A characteristic polynomial for the four-state quantum Potts model on an open chain of three sites

The bonds ⟨ij⟩ are 1–2, 2–3. Each site has one of four colours. A bond with equal colours has energy J, and each change of one site's colour has amplitude −h. Enclose the lowest eigenvalue E₀ for
  (a) J = −1; h = 1
  (b) J = −3; h = 1
  (c) J = −1; h = 2

Bounds are rounded outwards (lower ones down, upper ones up). Percentages come from the rounded numbers as printed.

(a) No off-diagonal element is positive, so by Perron–Frobenius some ground state is nonnegative and has every symmetry. Up to the site permutation (1 3), and renaming the colours, the amplitudes (with their weights) are ψ₁ on AAA (4), ψ₂ on AAB (24), ψ₃ on ABA (12), ψ₄ on ABC (24). The weight w counts the configurations that share an amplitude. H is symmetric for the squared norm Σ wψ², and ⟨H⟩ = Σ wψ(Hψ)/Σ wψ². On the amplitudes, H acts as
  (Hψ)₁ = −2ψ₁ − 6ψ₂ − 3ψ₃
  (Hψ)₂ = −ψ₁ − 4ψ₂ − ψ₃ − 4ψ₄
  (Hψ)₃ = −ψ₁ − 2ψ₂ − 2ψ₃ − 4ψ₄
  (Hψ)₄ = −4ψ₂ − 2ψ₃ − 3ψ₄
The sums of the principal minors, size by size, are −2 − 4 − 2 − 3 = −11; 2 + 1 + 6 + 6 − 4 − 2 = 9; 26 + 13 + 14 = 53; −64. So q(x) = det(x − H) = x⁴ + 11x³ + 9x² − 53x − 64.

Expand about a whole number just below the spectrum: q(−10 + u) = u⁴ − 29u³ + 279u² − 933u + 366. The roots u are real because H is Hermitian, and positive because the signs alternate. With cₖ the coefficient of uᵏ, Σ 1/u = −c₁/c₀ and Σ 1/u² = (c₁² − 2c₀c₂)/c₀², and each sum exceeds the term of the lowest root. Σ 1/u = 311/122 gives E₀ ≥ −9.6078 (Newton's step), and Σ 1/u² = (933² − 2·366·279)/366² gives E₀ ≥ −10 + 366/√666261 ≥ −9.5517. The quotient of the sums is a weighted mean of the roots, so E₀ ≤ −10 + 933·366/666261 ≤ −9.4874. The trial state ψ = (7, 6, 5, 5) has Hψ = (−65, −56, −49, −49) and ⟨H⟩ = (−1820 − 8064 − 2940 − 5880)/(196 + 864 + 300 + 600) = −334/35 ≤ −9.5428.

Hence −9.5517 ≤ E₀ ≤ −9.5428, a gap of 0.12% of the trial energy's depth below the best unsymmetrized configuration (at −2). Numerically (uncertified) E₀ ≈ −9.54993, so the upper bound has 80% of the slack.

(b) Now
  (Hψ)₁ = −6ψ₁ − 6ψ₂ − 3ψ₃
  (Hψ)₂ = −ψ₁ − 6ψ₂ − ψ₃ − 4ψ₄
  (Hψ)₃ = −ψ₁ − 2ψ₂ − 2ψ₃ − 4ψ₄
  (Hψ)₄ = −4ψ₂ − 2ψ₃ − 3ψ₄
The minors add to −6 − 6 − 2 − 3 = −17; 30 + 9 + 18 + 10 + 2 − 2 = 67; −42 + 6 + 21 + 18 = 3; −162. So q(x) = x⁴ + 17x³ + 67x² − 3x − 162.

Now q(−12 + u) = u⁴ − 31u³ + 319u² − 1179u + 882. Σ 1/u = 131/98 gives E₀ ≥ −11.2520, and Σ 1/u² = (1179² − 2·882·319)/882² gives E₀ ≥ −12 + 882/√827325 ≥ −11.0304. Their quotient gives E₀ ≤ −12 + 1179·882/827325 ≤ −10.7430. The trial state ψ = (5, 3, 2, 2) has Hψ = (−54, −33, −23, −22) and ⟨H⟩ = (−1080 − 2376 − 552 − 1056)/(100 + 216 + 48 + 96) = −1266/115 ≤ −11.0086.

Hence −11.0304 ≤ E₀ ≤ −11.0086, a gap of 0.44% of the trial energy's depth below the best unsymmetrized configuration (at −6). Numerically E₀ ≈ −11.0126, so the lower bound has 82% of the slack.

(c) Now
  (Hψ)₁ = −2ψ₁ − 12ψ₂ − 6ψ₃
  (Hψ)₂ = −2ψ₁ − 7ψ₂ − 2ψ₃ − 8ψ₄
  (Hψ)₃ = −2ψ₁ − 4ψ₂ − 4ψ₃ − 8ψ₄
  (Hψ)₄ = −8ψ₂ − 4ψ₃ − 6ψ₄
The minors add to −2 − 7 − 4 − 6 = −19; −10 − 4 + 12 + 20 − 22 − 8 = −12; 44 + 188 + 88 + 104 = 424; −712. So q(x) = x⁴ + 19x³ − 12x² − 424x − 712.

Now q(−19 + u) = u⁴ − 57u³ + 1071u² − 6827u + 3012. Σ 1/u = 6827/3012 gives E₀ ≥ −18.5589, and Σ 1/u² = (6827² − 2·3012·1071)/3012² gives E₀ ≥ −19 + 3012/√40156225 ≥ −18.5247. Their quotient gives E₀ ≤ −19 + 6827·3012/40156225 ≤ −18.4879. The trial state ψ = (8, 7, 7, 7) has Hψ = (−142, −135, −128, −126) and ⟨H⟩ = (−4544 − 22680 − 10752 − 21168)/(256 + 1176 + 588 + 1176) ≤ −18.5056.

Hence −18.5247 ≤ E₀ ≤ −18.5056, a gap of 0.12% of the trial energy's depth below the best unsymmetrized configuration (at −2). Numerically E₀ ≈ −18.5242, so the upper bound has 97% of the slack.